From density inequalities to an energy bound: W⁵⁶⁺

W⁵⁶⁺ (argon-like tungsten) has 18 electrons and a fixed nucleus, with H = Σᵢ(−½∇ᵢ² − 74/rᵢ) + W (continuum, nonrelativistic, atomic units), where W sums 1/rᵢⱼ over 153 pairs. A state with density ρ has kinetic energy T ≥ K∫ρ^(5/3) with K = 2.235 (Lieb–Thirring, with Frank, Hundertmark, Jex and Nam's constant), and ⟨W⟩ ≥ D(ρ) − C∫ρ^(4/3) with C = 1.68 (Lieb–Oxford), where D is the Hartree energy. Use them to bound W⁵⁶⁺'s lowest energy E.

Bounds are rounded outwards (lower ones down, upper ones up). Gaps and percentages come from the printed numbers.

The Hartree–Fock determinant [Ne] 3s² 3p⁶ ¹S gives E ≤ −12111. It has T = 12111 against K∫ρ^(5/3) = 8794, and a repulsion 161 below its Hartree energy against the allowance C∫ρ^(4/3) = 343 (ρ spherically averaged). So Lieb–Thirring gives away 3317, or 27% of T, and Lieb–Oxford 182.

Without W, Lieb–Thirring gives E ≥ −1.471 × 74² × 18^(1/3) ≥ −21111, where the exact shells give −74²(2/2 + 8/8 + 8/18) ≥ −13386. To keep W, use D(ρ) ≥ ∫Vρ − D(σ), which drops D(ρ − σ) ≥ 0. Here σ is a sum of Gaussians of charges q and radii a, with the potential V = Σq erf(r/a)/r. Then E ≥ 18μ − D(σ) + ∫min[Kρ^(5/3) − Cρ^(4/3) − (74/r − V + μ)ρ], minimized over ρ at each point. With (q, a) = (0.18, 0.0023), (1.1, 0.011), (4.2, 0.033), (12.6, 0.089) and μ = −260, E ≥ −19530. That is still 6144 below the bare shells.

Instead, apply Lieb–Thirring only to a share ε of T, just to tame the concave term, and keep the rest exact. As f(ρ) = εKρ^(5/3) − Cρ^(4/3) ≥ −C²ρ/(4εK), that costs about εT + 18C²/(4εK) = 12111ε + 5.68/ε, which suggests ε ≈ 0.022. The full bound is best at ε = 0.021, which leaves 18 electrons in h = −0.4895∇² − 74/r + V − C²/(0.084K), a shift of about 15.0. Then (q, a) = (1.3, 0.012), (6.6, 0.05), (10.1, 0.16) gives D(σ) ≤ 1387.5 (the unrounded sum of self-energies near 56.2, 348, 254 and cross terms near 188, 92.3, 449) and, per electron, the lower bounds 1s² −2529.8, 2s² −544.6, 2p⁶ −529.0, 3s² −225.5, 3p⁶ −219.6, so E ≥ −11091.4 − 1387.5 ≥ −12479.

A better line under f is a tangent to its convex envelope g, taken at the local value of σ: f(ρ) ≥ g(σ) + g′(σ)(ρ − σ). For ε = 0.028, g = f above ρ = (C/(2εK))³ = 2418, where the determinant has about 5.6 electrons. Now h = −0.486∇² − 74/r + V + g′(σ), with (q, a) = (0.17, 0.0062), (1.2, 0.014), (6.5, 0.05), (10.2, 0.16). The tables give its terms at a few radii (adding V's parts as rounded), and then its filled levels beside the unscreened ones.

r | σ | V | g′(σ)
0.01 | 66100 | 17 + 83 + 145 + 72 = 317 | 79.9
0.02 | 18600 | 8 + 57 + 139 + 72 = 276 | 13.9
0.05 | 3840 | 3 + 24 + 110 + 70 = 207 | −9.50
0.1 | 474 | 2 + 12 + 65 + 64 = 143 | −11.3
0.2 | 93.7 | 0.8 + 6.0 + 32.5 + 47.1 = 86.4 | −11.3
0.5 | 0.0257 | 0.3 + 2.4 + 13.0 + 20.4 = 36.1 | −11.3

subshell | electrons | −74²/(1.944n²) | determinant's orbital energy | level ≥
1s | 2 | −2817 | −2511 | −2493.5
2s | 2 | −704 | −536 | −540.2
2p | 6 | −704 | −521 | −526.8
3s | 2 | −313 | −214 | −222.0
3p | 6 | −313 | −207 | −216.6

With D(σ) ≤ 1393.3 (the unrounded sum of self-energies near 1.86, 41.0, 337, 259 and cross terms near 15.0, 24.7, 12.2, 170, 86.0, 446) and ∫[σg′(σ) − g(σ)] ≤ 70.2, E ≥ −10971.8 − 1393.3 − 70.2 ≥ −12436. Other shares, with σ refitted, give:

ε | constant shift: E ≥ | tangent: E ≥ | gain
0.007 | −12847 | −12847 | none
0.01 | −12640 | −12639 | 1
0.06 | −12809 | −12507 | 302
0.1 | −13336 | −12647 | 689

Evaluating each step in the determinant splits the gap (uncertified):

step | constant, ε = 0.021 | tangent, ε = 0.028
Lieb–Oxford | 182.0 | 182.0
Lieb–Thirring on εT | 69.7 | 92.9
replacing f by a line | 111.8 | 45.5
D(ρ − σ) | 0.2 | 0.1
the rest (orbital relaxation, mesh and rounding) | 4.3 | 4.5

The pointwise, constant and tangent bounds miss the determinant by 61%, 3.0% and 2.7% of its energy. In the last, Lieb–Oxford causes 56% of the gap. The bound −12436 closes 75% of the bare shells' gap. Onsager's smearing, which needs no share of T, gives the best bound, E ≥ −12256. The pointwise, constant and tangent bounds took 0.4, 0.5 and 3 seconds, but the constant one started from the σ of Onsager's bound, which took 2.